Counting the levels of the field of a Gaussian charge

In the continuum in three dimensions, H = −½∇² + V(r) in atomic units, with V(r) = −erf(0.25r)/r. For E = −0.008, −0.014 and −0.03, limit the number N(ℓ) of levels below E with angular momentum ℓ, and the total Σ(2ℓ + 1)N(ℓ).

Limits and their constants are rounded outwards to the digits shown (lower ones down, upper ones up), before being turned into whole counts; bounds on q may have an extra margin. The tables' limits and the percentages come from the printed numbers.

In t = ln r, N(ℓ) counts the levels of −d²/dt² − q below −λ², where λ = ℓ + ½ and q = r²(E − V)/0.5. At E = −0.008, q = 2r erf(0.25r) − 0.016r², which peaks at r ≈ 62 and vanishes at 125. As q ≤ 62.51 ≤ 8.5², only ℓ ≤ 7 can count (Hardy). Each nodal interval needs its own share of ∫q₊^p dt, where q₊ = max(q, 0) (Bargmann for p = 1, otherwise Glaser–Martin–Grosse–Thirring):
∫q₊ dt ≈ 120.49, times 1/2, gives N ≤ 60.25/λ
∫q₊² dt ≈ 5182.9, times 3/16, gives N ≤ 971.8/λ³
∫q₊⁴ dt ≈ 1.3949×10⁷, times 945/8192, gives N ≤ 1610000/λ⁷
Solvable wells in t, with y ∝ r^b, give both limits. Morse's c + A(2y − y²) has ⌈(√A − √(λ² − c))/|b| − ½⌉ levels. A negative count means none. Interval arithmetic proves:
(a) Aimed at ℓ = 0, y = r/62 allows q ≥ −2.07 + 64(2y − y²), so N ≥ ⌈7.500 − √(λ² + 2.07)⌉.
(b) Aimed at ℓ = 5, y = r/62 allows q ≤ 1.99 + 61(2y − y²), so N ≤ ⌈7.311 − √(λ² − 1.99)⌉ for λ² > 1.99.
(c) Aimed at ℓ = 0, y = r/68 allows q ≤ 69(2y − y²), so N ≤ ⌈7.807 − λ⌉.
The table has the three integral limits that depend on λ, which are to be rounded down, and the lettered ones, which are to be rounded up. Then come the range that all the limits prove, and the true N from a validated node count.
ℓ | p=1 | p=2 | p=4 | (a) | (b) | (c) | proved | N
0 | 120.5 | 7780 | 207000000 | 5.97 | none | 7.31 | 6–8 | 7
1 | 40.2 | 288 | 94300 | 5.42 | 6.81 | 6.31 | 6–7 | 6
2 | 24.1 | 62.2 | 2640 | 4.61 | 5.25 | 5.31 | 5–6 | 5
3 | 17.3 | 22.7 | 251 | 3.71 | 4.11 | 4.31 | 4–5 | 4
4 | 13.4 | 10.7 | 43.1 | 2.77 | 3.04 | 3.31 | 3–4 | 3
5 | 10.96 | 5.85 | 10.6 | 1.81 | 1.995 | 2.31 | 2 | 2
6 | 9.27 | 3.54 | 3.29 | 0.84 | 0.97 | 1.31 | 1 | 1
7 | 8.04 | 2.31 | 1.21 | −0.14 | −0.05 | 0.31 | 0 | 0
The total, 140, is bracketed by 6 + 18 + 25 + 28 + 27 + 22 + 13 = 139 and 8 + 21 + 30 + 35 + 36 + 22 + 13 = 165. For ℓ ≤ 7, Bargmann alone allows 943, and all the integrals 678. Numerically, as λ rises from ½, N drops at λ ≈ 0.89, 2.28, 3.39, 4.40, 5.41, 6.41 and 7.41. These have Σλ ≈ 30.19 and Σλ³ ≈ 965.3, which are 50% and 99% of their Lieb–Thirring limits, 60.25 and 971.8.

At E = −0.014, q = 2r erf(0.25r) − 0.028r², which peaks at r ≈ 36 and vanishes at 71.4. As q ≤ 35.72 ≤ 6.5², only ℓ ≤ 5 can count. The integrals are about 66.915, 1675.8 and 1485500, so N ≤ 33.46/λ, 314.3/λ³ and 171400/λ⁷.
(a) Aimed at ℓ = 0, y = r/36 allows q ≥ −2.05 + 37(2y − y²), so N ≥ ⌈5.582 − √(λ² + 2.05)⌉.
(b) Aimed at ℓ = 0, y = r/36 allows q ≤ 36(2y − y²), so N ≤ ⌈5.500 − λ⌉.
ℓ | p=1 | p=2 | p=4 | (a) | (b) | proved | N
0 | 66.92 | 2520 | 22000000 | 4.06 | 5.00 | 5 | 5
1 | 22.4 | 93.2 | 10100 | 3.50 | 4.00 | 4 | 4
2 | 13.4 | 20.2 | 281 | 2.70 | 3.00 | 3 | 3
3 | 9.56 | 7.34 | 26.7 | 1.80 | 2.00 | 2 | 2
4 | 7.44 | 3.45 | 4.59 | 0.85 | 1.00 | 1 | 1
5 | 6.09 | 1.89 | 1.13 | −0.11 | 0.00 | 0 | 0
The total is exactly 5 + 12 + 15 + 14 + 9 = 55.

At E = −0.03, q = 2r erf(0.25r) − 0.06r², which peaks at r ≈ 17 and vanishes at 33.3. As q ≤ 16.67 ≤ 4.5², only ℓ ≤ 3 can count. The integrals are about 28.820, 347.07 and 69053, so N ≤ 14.41/λ, 65.08/λ³ and 7966/λ⁷.
(a) Aimed at ℓ = 0, y = r/17 allows q ≥ −2.44 + 19(2y − y²), so N ≥ ⌈3.858 − √(λ² + 2.44)⌉.
(b) Aimed at ℓ = 0, y = r/17 allows q ≤ 17(2y − y²), so N ≤ ⌈3.624 − λ⌉.
ℓ | p=1 | p=2 | p=4 | (a) | (b) | proved | N
0 | 28.9 | 521 | 1020000 | 2.21 | 3.13 | 3–4 | 3
1 | 9.61 | 19.3 | 467 | 1.69 | 2.13 | 2–3 | 2
2 | 5.77 | 4.17 | 13.1 | 0.91 | 1.13 | 1–2 | 2
3 | 4.12 | 1.52 | 1.24 | 0.02 | 0.13 | 1 | 1
The total, 26, is bracketed by 3 + 6 + 5 + 7 = 21 and 4 + 9 + 10 + 7 = 30.